Sum-rule bounds on the π polarizability of BH₂CHCH₂

C₂H₅B is the planar all-trans zigzag BH₂–CH–CH₂, numbered 1 to 3 in that order. Its chain bonds lie in the yz plane at ±30° to +y, with the even atoms towards +z, and all its angles are 120°. It has B1–C2 = 1.55, C2–C3 = 1.35, B–H = 1.19 and C–H = 1.09 Å. Ĥ is the Coulomb Hamiltonian of 2 π electrons (20 more are frozen) in 3 orbitals: π₁² of Hartree–Fock (RHF) in cc-pVDZ, and the 2 virtual π combinations closest to the STO-3G space. Its rounded integrals define a finite-basis problem, not the continuum one. Energies are in Eh, with totals counted from E(RHF) = −103.297 Eh. The Fock levels are π₁ −0.385 (50% on C2), π₂ 0.168 (59% on B1) and π₃ 0.363 (43% on C2). Percentages are uncertified weights of orbitals on atoms and, below, of vectors in excitations i → a of the RHF determinant (only the largest are listed).

ψ is the lowest of 6 ¹A′ states (in Cs). An excited state n, at ω above it, has strength s = |⟨n|Y|ψ⟩|², where Y sums the electrons' coordinates. Bound α_yy = 2Σs/ω, and likewise α_zz, in atomic units, from the sums m_k = Σsωᵏ, which are expectation values in ψ, and a sharp floor under ω. Bounds are rounded outwards. Widths are taken from the printed bounds; other table entries, intermediate steps and diagnostics use unrounded values.

Y takes ψ into 5 excited ¹A′ states, as 95% π₁ → π₂. The lowest (93% π₁ → π₂) has ω ≥ Δ = 0.357. Both ψ and Δ come from an untimed diagonalization, and are then verified. The sums are m₀ = 2.37497, m₁ = 0.910514, m₂ = 0.362026 and m₃ = 0.151861. Putting every ω at Δ gives Unsöld's α_yy ≤ 2m₀/Δ = 4.7499/0.357 ≈ 13.4. The mean is a₁ = m₁/m₀ = 0.38338, so by convexity α_yy ≥ 4.7499/0.38338 ≈ 12.38. With the variance b₁² = m₂/m₀ − a₁² ≈ 0.00545, the worst case is a 2×2 matrix with elements a₁, b₁ and a* that has one level at Δ. That needs a* = 0.357 + 0.00545/(0.38338 − 0.357) ≈ 0.564, so α_yy ≤ 4.7499/(0.38338 − 0.00545/0.5638) ≈ 12.72. From m₃ the true element is a₂ ≈ 0.6254, and 4.7499/(0.38338 − 0.00545/0.6254) ≈ 12.67 is a lower bound again. In general the sums through m_2k fix k Lanczos steps, and α_yy = 2m₀/(a₁ − b₁²/(a₂ − b₂²/…)). As the derivatives of 1/ω alternate in sign, this is too low when cut off after a_k (Gauss), and too high when closed by the a* that puts a pole at Δ (Radau):
k | a_k | b_k | a* | α_yy ≥ | ≤ | width/middle
1 | 0.3834 | 0.07385 | 0.5638 | 12.38 | 12.72 | 2.7%
2 | 0.6254 | 0.1740 | 0.8484 | 12.678 | 12.696 | 0.14%
3 | 1.084 | 0.2740 | 0.6750 | 12.6918 | 12.6936 | 0.014%

The 3 steps take 0.3 ms. At k = 2, Gauss puts the rounded strengths 2.201 at 0.363 and 0.174 at 0.646, and Radau 2.077 at 0.357, 0.288 at 0.554 and 0.010 at 0.946. The uncertified spectrum's main lines are 2.07 at 0.357 (93% π₁ → π₂), 0.208 at 0.506 (74% π₁ → π₃) and 0.0998 at 0.659 (55% π₁² → π₂²). Radau's pole at Δ gives 92% of its bound, and the real level 91% of α_yy. The upper side has 14% of the unrounded slack. The oscillator strengths sum to 2m₁ = 1.82, against 2 active electrons.

Z takes ψ into 5 excited ¹A′ states, as 92% π₁ → π₃ and 6.8% π₁ → π₂. The lowest (93% π₁ → π₂) has ω ≥ Δ = 0.357. Here m₀ = 0.6112, so α_zz ≤ 1.222/0.357 ≈ 3.43, and then:
k | a_k | b_k | a* | α_zz ≥ | ≤ | width/middle
1 | 0.5286 | 0.06231 | 0.3796 | 2.312 | 2.359 | 2.0%
2 | 0.6983 | 0.1708 | 0.4485 | 2.3372 | 2.3399 | 0.12%
3 | 0.9944 | 0.3076 | 0.5303 | 2.33834 | 2.33860 | 0.011%

By each table's last row, the difference α_yy − α_zz lies in [10.35320, 10.35526], and its sign is settled at k = 1. At a frequency ν < 0.357, 2/ω becomes 1/(ω − ν) + 1/(ω + ν). At k = 3, the ν² coefficient of α_yy lies in [94.40, 94.56], and α_yy(ν) in:
ν | k = 1 | k = 2 | k = 3
0.11 | [13.50, 13.99] | [13.924, 13.960] | [13.9505, 13.9548]
0.21 | [17.7, 19.1] | [18.86, 19.03] | [18.980, 19.009]
0.32 | [40.8, 61.4] | [55.5, 60.8] | [58.8, 60.5]

Changing B1–C2 from 1.55 Å, with new orbitals:
B1–C2 | Δ | m₀ | a₁ | b₁ | α_yy at k = 1 | at k = 3
1.40 Å | 0.356 | 2.540 | 0.3695 | 0.0645 | [13.74, 13.99] | [13.9755, 13.9760]
1.70 Å | 0.358 | 2.195 | 0.4011 | 0.0787 | [10.94, 11.30] | [11.2736, 11.2758]
1.90 Å | 0.361 | 1.975 | 0.4258 | 0.0770 | [9.27, 9.57] | [9.5526, 9.5543]

So α_yy falls at each step from 1.40 Å to 1.90 Å.